Temple and Schur bounds for Ni₄Cu₂ as an open chain of 6

Sites 1, 6 are Cu²⁺ (s = 1/2); sites 2, 3, 4, 5 are Ni²⁺ (s = 1). H = Σ J Sᵢ·Sⱼ over 5 bonds (model values, cm⁻¹):
J = 22 on 1–2
J = 20 on 5–6
J = 12 on 2–3, 3–4, 4–5
Bound E(S), the lowest energy of total spin S, and find the ground state's spin.

Bounds are rounded outwards (lower ones down, upper ones up), and the squared elements w and the terms of Schur's sum are rounded up. Errors and differences come from the printed numbers.

With S(…) summing spins, H is H₀ = 22 S₁·S₂ + 12 S(1,2,4)·S₃ + 20 S₅·S₆ plus V = −12 S₁·S₃ + 12 S₄·S₅. If S(1,2), S(1,2,4), S(1,2,3,4) and S(5,6) have spins a, b, c and d, H₀ has Kambe's levels ε = 11 a(a+1) − 6 b(b+1) + 6 c(c+1) + 10 d(d+1) − 69.75. Piece by piece,
  −12 S₁·S₃ ≥ −12×(1/2)×1 = −6
  12 S₄·S₅ ≥ −12×1×(1 + 1) = −24
So V ≥ −6 − 24 = −30.

By Weyl, a sector's nth level is at least its nth ε − 30; ρ is this bound for n = 2. Its first Kambe state has ⟨H⟩ = η ≥ E, where each bond of V adds J × projection factors × the dot product of the groups it joins. V's squared elements w to other states follow from 6j symbols, and only nonzero ones are listed. Temple gives E ≥ η − Σw/(ρ − η) if η < ρ. The Schur complement gives E ≥ L if L < ρ and Σ w/(ε − 30 − L) ≤ η − L.

S = 0, 9 multiplets: (a, b, c, d) = (1/2, 3/2, 1/2, 1/2) at ε = −72, (1/2, 1/2, 1/2, 1/2) at −54, (3/2, 3/2, 1/2, 1/2) at −39, (1/2, 3/2, 3/2, 3/2) at −24, …
  η = −72 − 12×(−1/9)×(−5/2) + 12×(10/9)×(4/3)×(−3/4) = −266/3, between −88.667 and −88.666, and ρ = −84.
  To (1/2, 1/2, 1/2, 1/2) at −54: w = (−12 − 4×12)²×2/81 < 88.89
  To (3/2, 3/2, 1/2, 1/2) at −39: w = 12²×20/81 < 35.56
  To (1/2, 3/2, 3/2, 3/2) at −24: w = 12²×20/81 < 35.56
  To (3/2, 1/2, 1/2, 1/2) at −21: w = 12²×1/81 < 1.778
  To (1/2, 1/2, 3/2, 3/2) at −6: w = 12²×1/81 < 1.778
  Temple: E ≥ −88.667 − 163.566/4.666 ≥ −123.73, worse than Weyl's −102.
  Schur: L = −97.43 works, as 88.89/13.43 + 35.56/28.43 + 35.56/43.43 + 1.778/46.43 + 1.778/61.43 ≤ 6.619 + 1.251 + 0.819 + 0.039 + 0.029 = 8.757 ≤ 8.763.

S = 1, 21 multiplets: (a, b, c, d) = (1/2, 3/2, 1/2, 1/2) at ε = −72, (1/2, 1/2, 1/2, 1/2) at −54, (1/2, 3/2, 3/2, 1/2) at −54, (3/2, 5/2, 3/2, 1/2) at −51, …
  η = −72 − 12×(−1/9)×(−5/2) + 12×(10/9)×(4/3)×(1/4) = −638/9, between −70.889 and −70.888, and ρ = −84.
  To (1/2, 1/2, 1/2, 1/2) at −54: w = (−3×12 + 4×12)²×2/729 < 0.3951
  To (1/2, 3/2, 3/2, 1/2) at −54: w = 12²×320/729 < 63.21
  To (1/2, 3/2, 1/2, 3/2) at −42: w = 12²×200/729 < 39.51
  To (3/2, 3/2, 1/2, 1/2) at −39: w = 12²×20/81 < 35.56
  To (1/2, 1/2, 3/2, 1/2) at −36: w = 12²×16/729 < 3.161
  To (1/2, 1/2, 1/2, 3/2) at −24: w = 12²×64/729 < 12.65
  To (1/2, 3/2, 3/2, 3/2) at −24: w = 12²×100/729 < 19.76
  To (3/2, 1/2, 1/2, 1/2) at −21: w = 12²×1/81 < 1.778
  To (1/2, 1/2, 3/2, 3/2) at −6: w = 12²×5/729 < 0.9877
  Temple fails, as η ≥ ρ.
  Schur: L = −88.96 works, as 0.3951/4.96 + 63.21/4.96 + 39.51/16.96 + 35.56/19.96 + 3.161/22.96 + 12.65/34.96 + 19.76/34.96 + 1.778/37.96 + 0.9877/52.96 ≤ 0.08 + 12.744 + 2.33 + 1.782 + 0.138 + 0.362 + 0.566 + 0.047 + 0.019 = 18.068 ≤ 18.071.

S = 2, 21 multiplets: (a, b, c, d) = (1/2, 3/2, 3/2, 1/2) at ε = −54, (3/2, 5/2, 3/2, 1/2) at −51, (1/2, 3/2, 1/2, 3/2) at −42, (1/2, 1/2, 3/2, 1/2) at −36, …
  η = −54 − 12×(−1/9)×(−1) + 12×(22/45)×(4/3)×(3/4) = −742/15, between −49.467 and −49.466, and ρ = −81.
  To (3/2, 5/2, 3/2, 1/2) at −51: w = 12²×3/10 = 43.2
  To (1/2, 3/2, 1/2, 3/2) at −42: w = 12²×10/81 < 17.78
  To (1/2, 1/2, 3/2, 1/2) at −36: w = (−5×12 + 4×12)²×1/405 < 0.3556
  To (1/2, 1/2, 1/2, 3/2) at −24: w = 12²×5/81 < 8.889
  To (1/2, 3/2, 3/2, 3/2) at −24: w = 12²×484/2025 < 34.42
  To (1/2, 3/2, 5/2, 1/2) at −24: w = 12²×64/225 = 40.96
  To (3/2, 3/2, 3/2, 1/2) at −21: w = 12²×16/405 < 5.689
  To (1/2, 1/2, 3/2, 3/2) at −6: w = 12²×16/405 < 5.689
  To (3/2, 1/2, 3/2, 1/2) at −3: w = 12²×5/162 < 4.445
  To (1/2, 3/2, 5/2, 3/2) at 6: w = 12²×14/225 = 8.96
  Temple fails, as η ≥ ρ.
  Schur: L = −82.55 works, as 43.2/1.55 + 17.78/10.55 + 0.3556/16.55 + 8.889/28.55 + 34.42/28.55 + 40.96/28.55 + 5.689/31.55 + 5.689/46.55 + 4.445/49.55 + 8.96/58.55 ≤ 27.871 + 1.686 + 0.022 + 0.312 + 1.206 + 1.435 + 0.181 + 0.123 + 0.09 + 0.154 = 33.08 ≤ 33.083.

Diagonalization certifies −92.0438 ≤ E(0) ≤ −92.0437. Errors from that upper end, relative to η − E ≈ −88.666 + 92.0437 = 3.3777, with Schur and Ritz keeping the lowest Kambe states exactly:
  Weyl: ≥ −102 (295%)
  Temple: ≥ −123.73 (938%)
  1 state: ≥ −97.43 (159%), ≤ −88.666 (100%)
  2 states: ≥ −92.74 (21%), ≤ −90.71 (39%)
  3 states: ≥ −92.30 (7.6%), ≤ −91.16 (26%)
  6 states: ≥ −92.101 (1.7%), ≤ −91.85 (5.7%)
  8 states: ≥ −92.0438 (<0.01%), ≤ −92.0436 (<0.01%)
Second-order perturbation theory, −88.666 − 88.89/18 − 35.56/33 − 35.56/48 − 1.778/51 − 1.778/66 ≈ −95.48, is too low by 102% of η − E.

For other spins Weyl gives E(3) ≥ −54 from (1/2, 3/2, 3/2, 3/2), E(4) ≥ −24 from (1/2, 3/2, 5/2, 3/2), E(5) ≥ 21 from (3/2, 5/2, 7/2, 3/2). So S = 0 is lowest, by between −88.96 + 92.0437 = 3.0837 and −70.888 + 92.0438 = 21.1558 cm⁻¹.